Testing the correlations of five spins 3/2

Let Cᵢⱼ = 4⟨Sᵢ·Sⱼ⟩, with ħ = 1. Does any state have these values?
  (a) C₁₂ = 0, C₁₃ = −1.8, C₁₄ = −4.5, C₁₅ = −1.8, C₂₃ = 0, C₂₄ = −7.5, C₂₅ = 0, C₃₄ = −4.5, C₃₅ = −5.7, C₄₅ = 0
  (b) C₁₂ = −3.2, C₁₃ = −3.8, C₁₄ = −0.7, C₁₅ = −2.3, C₂₃ = −2.8, C₂₄ = 1.8, C₂₅ = −9.3, C₃₄ = −10.8, C₃₅ = −3.2, C₄₅ = −1.8
  (c) C₁₂ = −1, C₁₃ = −9, C₁₄ = −0.5, C₁₅ = −1.5, C₂₃ = −3.5, C₂₄ = −11, C₂₅ = −0.5, C₃₄ = −3.5, C₃₅ = −6, C₄₅ = −6

(a) Each lies in a pair's range, [−15, 9]. The total spin S of a group fixes Σ Sᵢ·Sⱼ over its pairs at [S(S+1) − Σ s(s+1)]/2, and two groups with largest spins a ≥ b have a scalar product of at least −b(a + 1). So sums of C have floors, which the tables test on each group of sites.

For three sites, the sum over all pairs is at least 4·(3/4 − 3·(15/4))/2, at S = 1/2. The sum from each site in turn to the rest, such as C₁₂ + C₁₃, is at least 4·(−3/2)·4.
sites | all pairs ≥ −21 | each site with the rest ≥ −24
1 2 3 | −1.8 | −1.8, 0, −1.8
1 2 4 | −12 | −4.5, −7.5, −12
1 2 5 | −1.8 | −1.8, 0, −1.8
1 3 4 | −10.8 | −6.3, −6.3, −9
1 3 5 | −9.3 | −3.6, −7.5, −7.5
1 4 5 | −6.3 | −6.3, −4.5, −1.8
2 3 4 | −12 | −7.5, −4.5, −12
2 3 5 | −5.7 | 0, −5.7, −5.7
2 4 5 | −7.5 | −7.5, −7.5, 0
3 4 5 | −10.2 | −10.2, −4.5, −5.7

For four sites, the sum over all pairs is at least 4·(0 − 4·(15/4))/2, at S = 0. The sum from each site in turn to the rest, such as C₁₂ + C₁₃ + C₁₄, is at least 4·(−3/2)·(11/2). The three ways of splitting them into two pairs give sums such as C₁₃ + C₁₄ + C₂₃ + C₂₄, of at least 4·(−3)·4.
sites | all pairs ≥ −30 | each site with the rest ≥ −33 | two against two ≥ −48
1 2 3 4 | −18.3 | −6.3, −7.5, −6.3, −16.5 | −13.8, −9, −13.8
1 2 3 5 | −9.3 | −3.6, 0, −7.5, −7.5 | −3.6, −7.5, −7.5
1 2 4 5 | −13.8 | −6.3, −7.5, −12, −1.8 | −13.8, −9.3, −4.5
1 3 4 5 | −18.3 | −8.1, −12, −9, −7.5 | −16.5, −8.1, −12
2 3 4 5 | −17.7 | −7.5, −10.2, −12, −5.7 | −17.7, −4.5, −13.2

For five sites, the sum over all pairs is at least 4·(3/4 − 5·(15/4))/2, at S = 1/2. The sum from each site in turn to the rest, such as C₁₂ + C₁₃ + C₁₄ + C₁₅, is at least 4·(−3/2)·7.
sites | all pairs ≥ −36 | each site with the rest ≥ −42
1 2 3 4 5 | −25.8 | −8.1, −7.5, −12, −16.5, −7.5

All pass, which alone proves nothing. They belong to the mixture of 50% (3,5)↑₁↑₂↓₄, 30% (1,2)(3,4)↑₅ and 20% (2,4)↓₁↑₃↑₅, where (i,j) is a singlet and an arrow a fully polarized spin.

(b) Each lies in a pair's range, [−15, 9].

sites | all pairs ≥ −21 | each site with the rest ≥ −24
1 2 3 | −9.8 | −7, −6, −6.6
1 2 4 | −2.1 | −3.9, −1.4, 1.1
1 2 5 | −14.8 | −5.5, −12.5, −11.6
1 3 4 | −15.3 | −4.5, −14.6, −11.5
1 3 5 | −9.3 | −6.1, −7, −5.5
1 4 5 | −4.8 | −3, −2.5, −4.1
2 3 4 | −11.8 | −1, −13.6, −9
2 3 5 | −15.3 | −12.1, −6, −12.5
2 4 5 | −9.3 | −7.5, 0, −11.1
3 4 5 | −15.8 | −14, −12.6, −5

sites | all pairs ≥ −30 | each site with the rest ≥ −33 | two against two ≥ −48
1 2 3 4 | −19.5 | −7.7, −4.2, −17.4, −9.7 | −5.5, −17.5, −16
1 2 3 5 | −24.6 | −9.3, −15.3, −9.8, −14.8 | −18.2, −11.5, −19.5
1 2 4 5 | −15.5 | −6.2, −10.7, −0.7, −13.4 | −10.5, −5.5, −15
1 3 4 5 | −22.6 | −6.8, −17.8, −13.3, −7.3 | −17, −18.7, −9.5
2 3 4 5 | −26.1 | −10.3, −16.8, −10.8, −14.3 | −21.5, −24.7, −6

sites | all pairs ≥ −36 | each site with the rest ≥ −42
1 2 3 4 5 | −36.1 | −10, −13.5, −20.6, −11.5, −16.6

So no state has them: C₁₂ + C₁₃ + C₁₄ + C₁₅ + C₂₃ + C₂₄ + C₂₅ + C₃₄ + C₃₅ + C₄₅ = −3.2 − 3.8 − 0.7 − 2.3 − 2.8 + 1.8 − 9.3 − 10.8 − 3.2 − 1.8 = −36.1 is 0.28% beyond its floor.

(c) Each lies in a pair's range, [−15, 9].

sites | all pairs ≥ −21 | each site with the rest ≥ −24
1 2 3 | −13.5 | −10, −4.5, −12.5
1 2 4 | −12.5 | −1.5, −12, −11.5
1 2 5 | −3 | −2.5, −1.5, −2
1 3 4 | −13 | −9.5, −12.5, −4
1 3 5 | −16.5 | −10.5, −15, −7.5
1 4 5 | −8 | −2, −6.5, −7.5
2 3 4 | −18 | −14.5, −7, −14.5
2 3 5 | −10 | −4, −9.5, −6.5
2 4 5 | −17.5 | −11.5, −17, −6.5
3 4 5 | −15.5 | −9.5, −9.5, −12

sites | all pairs ≥ −30 | each site with the rest ≥ −33 | two against two ≥ −48
1 2 3 4 | −28.5 | −10.5, −15.5, −16, −15 | −24, −8.5, −24.5
1 2 3 5 | −21.5 | −11.5, −5, −18.5, −8 | −14.5, −12, −16.5
1 2 4 5 | −20.5 | −3, −12.5, −17.5, −8 | −13.5, −19.5, −8
1 3 4 5 | −26.5 | −11, −18.5, −10, −13.5 | −11.5, −20, −21.5
2 3 4 5 | −30.5 | −15, −13, −20.5, −12.5 | −21, −13.5, −26.5

So no state has them: C₂₃ + C₂₄ + C₂₅ + C₃₄ + C₃₅ + C₄₅ = −3.5 − 11 − 0.5 − 3.5 − 6 − 6 = −30.5 is 1.7% beyond its floor.